Quantum bond vibrations in a C₁₅H₁₁⁺ skeleton with one five-membered ring and two six-membered rings

In a Su–Schrieffer–Heeger model without Coulomb terms, 14 π electrons in all, each of spin ½, move on 15 carbon atoms, bonded along 1–2–3–4–5–6–7–8–3, 5–14–13–12–6, 7–9–10–11–12, 9–15. The one-electron matrix h has −t on each of the 17 bonds, and each t is the coordinate of its own untruncated oscillator, with the potential (t − 1)²/κ and the quantum ω. In units of an unstrained bond's hopping, κ = 0.6 and ω = 0.1. Enclose the ground energy E, counted from the free oscillators' zero-point energy.

Bounds are rounded outwards (lower ones down, upper ones up), and both terms of a bond's energy are rounded so as to lower it. The tables' gaps come from the printed numbers.

At t = 1, det(x + h) = (x − 1)(x² + x − 1)(x¹² − 15x¹⁰ − x⁹ + 81x⁸ + 11x⁷ − 194x⁶ − 41x⁵ + 201x⁴ + 56x³ − 72x² − 21x + 4). The occupied Hückel levels are −2.514, −1.894, −1.821, −1.289, −1.000, −0.761, −0.618, which before rounding give −19.795. A Lewis structure that doubles 2–3, 4–5, 6–12, 7–8, 9–15, 10–11, 13–14, at t = 1.6, gives E ≤ −7·2.6 = −18.2.

At any geometry the electrons' energy is at least −tr|X| − μ, with X = h − μ, and tr|X| ≤ tr(A + XA⁻¹X)/2 for every matrix A > 0. That is quadratic in the t's, so H lies above a set of softened harmonic oscillators. For μ = 0 and a diagonal A, each atom adds −A/2. A bond gains −ct², with c the mean of 1/A on its two atoms, and its ground energy is −c/(1 − κc) + (ω/2)(√(1 − κc) − 1).
A = 2.1, as in McClelland's bound, gives E ≥ −15·1.05 − 17(0.6667 + 0.0078) = −27.2165. Better, take A = 1.5 on the two atoms with one bond, 2 on the seven atoms with two bonds and 2.4 on the six atoms with three bonds:
one bond of type 1–2: c = 7/12, 1 − κc = 13/20, energy −0.8975 − 0.0097
one bond of type 1–3: c = 13/24, 1 − κc = 27/40, energy −0.8025 − 0.009
two bonds of type 2–2: c = 1/2, 1 − κc = 7/10, energy −0.7143 − 0.0082
nine bonds of type 2–3: c = 11/24, 1 − κc = 29/40, energy −0.6322 − 0.0075
four bonds of type 3–3: c = 5/12, 1 − κc = 3/4, energy −0.5556 − 0.0067
So E ≥ −(2·1.5 + 7·2 + 6·2.4)/2 − 1·0.9072 − 1·0.8115 − 2·0.7225 − 9·0.6397 − 4·0.5623 = −26.8702.

From above, relaxing the bonds to t = 1 + κp, with p the bond order, moves the levels to −3.34, −2.55, −2.43, −1.79, −1.36, −1.16, −0.96, at an elastic cost of 3.699. From the unrounded levels, that determinant gives E ≤ −23.457, and mixing in states with one phonon and one electron–hole pair gives E ≤ −23.510 (20 ms). The unrounded levels' HOMO–LUMO gap goes from 0.482 to 0.802. The tables give upper minus lower bound relative to the upper bound's gain over Hückel, here 3.715. The choice A = |X|, with μ at the Fermi level, makes the inequality exact at one geometry. At the relaxed one its diagonal is 1.46, 1.88, 2.13, 1.76, 2.09, 2.02, 2.10, 1.74, 2.20, 1.74, 1.84, 2.04, 1.76, 1.72, 1.25. The first two rows are worked above, and each later bound is a separate certificate with a full matrix A.
A | E ≥ | gap
a number | −27.2165 | 100%
by number of bonds | −26.8702 | 90%
|X| with every t ≈ 1.35 | −24.356 | 23%
|X| at the relaxed geometry | −23.717 | 5.6%
optimized (20 ms) | −23.704 | 5.2%

At the relaxed geometry the comparison potential touches the true one and is convex, so for classical nuclei that geometry is the global minimum (to 10⁻⁶ in energy). The optimized A leaves frequencies of 0.54 to 0.86 times ω. Against the determinant it loses 0.247, 3.4% of that in the potential's minimum and 96.6% in zero-point energy, while the phonon admixture gains 0.053. Uncertified:
bonds | Hückel p | relaxed t | mean t in the lower bound
1–2 | 0.90 | 1.56 | 1.55
2–3 | 0.42 | 1.22 | 1.22
3–4 | 0.55 | 1.32 | 1.33
3–8 | 0.65 | 1.41 | 1.39
4–5 | 0.66 | 1.42 | 1.41
5–6 | 0.52 | 1.31 | 1.30
5–14 | 0.42 | 1.21 | 1.22
6–7 | 0.57 | 1.35 | 1.35
6–12 | 0.46 | 1.27 | 1.27
7–8 | 0.57 | 1.34 | 1.34
7–9 | 0.44 | 1.24 | 1.24
9–10 | 0.54 | 1.31 | 1.30
9–15 | 0.66 | 1.42 | 1.43
10–11 | 0.67 | 1.41 | 1.41
11–12 | 0.61 | 1.37 | 1.36
12–13 | 0.47 | 1.25 | 1.26
13–14 | 0.79 | 1.50 | 1.49

one change | range of relaxed t | E ≥, relaxed A | E ≥, optimized A | E ≤ | gap
ω = 0.03 | as above | −23.535 | −23.533 | −23.473 | 1.6%
ω = 0.3 | as above | −24.235 | −24.155 | −23.600 | 15%
ω = 0.5 | as above | −24.754 | −24.570 | −23.674 | 23%
ω = 1 | as above | −26.050 | −25.514 | −23.821 | 42%
κ = 0.1 | 1.04 to 1.09 | −20.451 | −20.450 | −20.411 | 6.3%
κ = 0.2 | 1.08 to 1.18 | −21.105 | −21.102 | −21.029 | 5.9%
κ = 0.3 | 1.12 to 1.27 | −21.758 | −21.754 | −21.647 | 5.8%
κ = 1.2 | 1.34 to 2.13 | unstable | −27.619 | −27.271 | 4.7%
κ = 1.5 | 1.39 to 2.43 | unstable | −29.600 | −29.170 | 4.6%